Exactly solvable pieces for the spin-3/2 Heisenberg model on the doubled diamond lattice, J = (3/4, 1)

Spins 3/2 sit on the infinite doubled diamond lattice (two copies, or layers, joined site by site). Its 3D cell has four sites (A1 to A4), and A4(1,0,0) is A4 shifted by (1,0,0) cells. Each cell's ten bonds form two symmetry classes:
class 1, J₁ = 3/4: A1–A4, A1–A4(1,0,0), A1–A4(0,1,0), A1–A4(0,0,−1), A2–A3, A2–A3(1,0,0), A2–A3(0,1,0), A2–A3(0,0,−1) (in a layer, making separate nets)
class 2, J₂ = 1: A1–A2, A3–A4 (rungs, making dimers)
H = Σ J Sᵢ·Sⱼ counts each bond once, with ħ = 1. Bound the ground-state energy per site, e.

Decimal bounds are rounded outwards (lower ones down, upper ones up). Gaps and percentages come from the printed numbers.

Let cₖ be the mean of ⟨S·S⟩ over class k. The classes have 2 and 1/2 bonds per site, so e = (3/2)c₁ + (1/2)c₂. An operator inequality on a small piece, averaged over its symmetry copies, constrains c₁ and c₂ in any state. Minimizing e under such constraints gives a lower bound. A piece's sites are numbered as listed, and a sum of spins shares its letter with its quantum number.

Single bonds allow −15/4 ≤ c₁, c₂ ≤ 9/4, so e ≥ −15/2, with the optimum c = (−15/4, −15/4).

Stars.
(a) On the four-arm star {A1, A2, A4, A4(1,0,0), A4(0,1,0)}, K = S₂+S₃+S₄+S₅ and T = S₁+K give S₁·K = (1/2)T(T+1) − (1/2)K(K+1) − 15/8, with minimum −21/2 at (K, T) = (6, 9/2) (next −9 at (5, 7/2), then −15/2 at (4, 5/2)). Its bonds 1–3, 1–4, 1–5 (class 1) and 1–2 (class 2) give 3c₁ + c₂ ≥ −21/2, which the last optimum's −15 violates.
By (a), e = (1/2)(3c₁ + c₂) ≥ −21/4, now at c = (−9/4, −15/4).

Complete multipartite pieces.
(b) On the square {A1, A3, A2, A4} (opposite corners first), K = S₁+S₂, L = S₃+S₄ and T = K+L give K·L = (1/2)T(T+1) − (1/2)L(L+1) − (1/2)K(K+1), with minimum −12 at (K, L, T) = (3, 3, 0) (next −11 at (3, 3, 1)). Its bonds 1–4, 2–3 (class 1) and 1–3, 2–4 (class 2) give 2c₁ + 2c₂ ≥ −12, which the last optimum's −12 just meets.
They gain nothing, as c = (−9/4, −15/4) still satisfies the one inequality kept for these pieces.

Trial states give upper bounds.
Put A2 and A4 down and A1 and A3 up in every cell. Then 8 of 8 and 2 of 2 bonds are antiparallel, so c = (−9/4, −9/4) and e ≤ −9/2 = −4.5.
On each antiparallel bond, with i up and j down, now apply exp(−2iθ SˣᵢSʸⱼ), and write s = sin θ, u = cos θ. These gates commute, and a partner of spin S shortens a site's mean spin by u^(2S). Summing 2S over a site's partners gives m = 15. With g = uᵐ⁻¹, a gated bond's ⟨S·S⟩ is multiplied by gᵢgⱼ + s(gᵢ + gⱼ):
  c₁ = −(9/4)u²⁸ − (9/2)su¹⁴
  c₂ = −(9/4)u²⁸ − (9/2)su¹⁴
At s = 0.07, c ≈ (−2.4048, −2.4048) and e ≤ −4.8096.

Each row keeps the pieces above it, except in the last column. Gaps run from the exact fractions above to the −4.8096 of the gated state, relative to its magnitude.
pieces added | inequalities kept for these pieces (the strongest for each left side) | e ≥ | gap | e ≥ from these and single bonds
single bonds | 4 | −7.5000 | 56% | −7.5000
stars | 5 | −5.2500 | 9.2% | −5.2500
complete multipartite pieces | 1 | −5.2500 | 9.2% | −6.7500
The last column also rests on:
  for complete multipartite pieces, e = c₁ + (1/4)(2c₁ + 2c₂) ≥ −15/4 − 3 = −27/4
Of the inequalities kept in all rows together, four aren't printed above, as no bound in the table needs them.

So −5.2500 ≤ e ≤ −4.8096. With e ≤ −4.8096, the inequalities above force c₁ ≤ −1.956; c₂ ≤ 1.631.

Varying J₁ alone also uses:
  4c₁ ≥ −21/2, from equal weights on the four-arm star {A1, A4, A4(1,0,0), A4(0,1,0), A4(0,0,−1)}
  4c₁ + c₂ ≥ −51/4, from equal weights on the five-arm star {A1, A2, A4, A4(1,0,0), A4(0,1,0), A4(0,0,−1)}
The bound is then a broken line:
J₁ | optimal c | e ≥
0 to 1 | (−9/4, −15/4) | −15/8 − (9/2)J₁
1 to 2 | (−21/8, −9/4) | −9/8 − (21/4)J₁